Weighted Anderson clusters for the spin-(½, 2, ½) Heisenberg double comb

Each cell n ∈ ℤ has spins aₙ, bₙ and cₙ of lengths ½, 2 and ½ (ħ = 1), and

H = Σₙ [bₙ·bₙ₊₁ − aₙ·bₙ − bₙ·cₙ].

Bound the ground-state energy per cell, e, by sharing each coupling among its copies in a finite cluster, equally and then optimally.

Gaps and percentage ranges come from the printed, rounded bounds, and the ranges are rounded outwards (lower ends down, upper ends up).

If the translates of K add up to H, then e is at least K's lowest level. All bounds are verified and rounded outwards. On the consecutive sites b₁, c₁, a₂, b₂ (written b₁…b₂), equal shares give

K = b₁·b₂ − a₂·b₂ − b₁·c₁.

For total spin 0, with b₁ + c₁ of length 3/2 or 5/2, the matrix is [[−12/5, √6/5], [√6/5, −38/5]]. The lowest sectors of K begin at −5 − √7 ≈ −7.646 for total spin 0 (2 multiplets), −7.233 for 1 (4), −6.218 for 2 (4) and −4.400 for 3 (4). So e ≥ −7.646.

On b₁…b₃, equal shares give

K = (1/2) (b₁·b₂ + b₂·b₃) − (1/2) (a₂·b₂ + a₃·b₃ + b₁·c₁ + b₂·c₂).

The lowest sectors of K begin at −6.329 for total spin 1 (45 multiplets), −6.89004 for 2 (62), −6.467 for 3 (61) and −5.806 for 4 (48). So e ≥ −6.891.

The lowest multiplet has ⟨a₂·b₂⟩ = 0.990 and ⟨a₃·b₃⟩ = 0.960; ⟨b₁·c₁⟩ = 0.960 and ⟨b₂·c₂⟩ = 0.990. To first order, moving part of a negative coupling to a copy with a lower mean raises the level. Optimizing and rounding gives

K = 0.5 b₁·b₂ + 0.5 b₂·b₃ − a₃·b₃ − b₁·c₁.

The lowest sectors of K begin at −6.169 for total spin 1, −6.8741 for 2, −6.8741 for 3 and −6.8741 for 4. So e ≥ −6.875. These shares leave a₂ and c₂ out altogether.

Matrix-product states of bond dimension χ give e ≤ −6.470 (χ = 2), −6.547 (χ = 4), −6.577 (χ = 8), −6.586 (χ = 16) and −6.589 (χ = 32 to 48). For 9 of the 16 clusters tried, picked by their results, the table has the lower bound with equal shares, that level's total spin, and the bound with optimized shares. A gap is the distance to −6.589 as a fraction of |e| ≈ 6.589.

cluster | spins | states | equal shares | total spin | gap | optimized | gap | time
b₁…b₂ | 4 | 100 | −7.646 | 0 | 16% | −7.646 | 16% | 0.01 s
a₁…b₂ | 5 | 200 | −7.497 | ½ | 14% | −7.486 | 14% | 0.03 s
a₁…c₂ | 6 | 400 | −7.486 | 0 | 14% | −7.486 | 14% | 0.02 s
b₁…b₃ | 7 | 2000 | −6.891 | 2 | 4.6% | −6.875 | 4.3% | 0.05 s
c₁…a₄ | 8 | 1600 | −7.486 | degenerate | 14% | −7.486 | 14% | 0.03 s
a₁…b₃ | 8 | 4000 | −6.866 | 5/2 | 4.2% | −6.854 | 4.0% | 0.2 s
b₁…c₃ | 8 | 4000 | −6.866 | 5/2 | 4.2% | −6.854 | 4.0% | 0.2 s
a₁…c₃ | 9 | 8000 | −6.844 | 3 | 3.9% | −6.835 | 3.7% | 0.3 s
a₁…a₄ | 10 | 16000 | −6.844 | degenerate | 3.9% | −6.835 | 3.7% | 2 s

So −6.835 ≤ e ≤ −6.589. The lower bound comes from the row a₁…c₃, whose shares are listed below. The cluster c₁…a₄, which cuts b₁·b₂, b₁·c₁ on the left and b₃·b₄, a₄·b₄ on the right, leaves an optimized gap of 0.897, which is 3.4 times the 0.265 of a₁…b₃, which cuts b₀·b₁ on the left and b₃·b₄, b₃·c₃ on the right. On a₁…b₃ optimizing gains 0.012. With the rest kept equal, reweighting bₙ·bₙ₊₁ alone recovers 8% of the unrounded gain; aₙ·bₙ and bₙ·cₙ alone, 86% (separate gains need not add up).

On a₁…c₃, the rounded shares below, listed from left to right, prove e ≥ −6.835. At the optimum, some state of the lowest level gives all copies of a term one mean. The means are uncertified.

term | copies' means at equal shares | new shares | common mean at the optimum | trial state
bₙ·bₙ₊₁ | −4.92, −4.92 | 0.5, 0.5 | −4.917 | −4.644
aₙ·bₙ | 0.95, 0.98, 0.95 | −0.5, 0, −0.5 | 0.959 | 0.973
bₙ·cₙ | 0.95, 0.98, 0.95 | −0.5, 0, −0.5 | 0.959 | 0.973

The classical energy is −6, so fluctuations deepen it by 9.8 to 14.0%. Linear spin-wave theory gives −6.5701, above [−6.835, −6.589].

With coupling J on aₙ·bₙ and bₙ·cₙ, the cluster b₁…b₃ has these rounded best shares. The upper bounds use χ ≤ 16.

J | equal-share bound | shares of bₙ·bₙ₊₁ | aₙ·bₙ | bₙ·cₙ | e ≥ | e ≤
−0.25 | −5.454 | 0.5, 0.5 | 0, −0.25 | −0.25, 0 | −5.441 | −5.164
−0.5 | −5.925 | 0.5, 0.5 | 0, −0.5 | −0.5, 0 | −5.909 | −5.625
−1.5 | −7.871 | 0.5, 0.5 | 0, −1.5 | −1.5, 0 | −7.857 | −7.565
−2 | −8.859 | 0.5, 0.5 | 0, −2 | −2, 0 | −8.846 | −8.552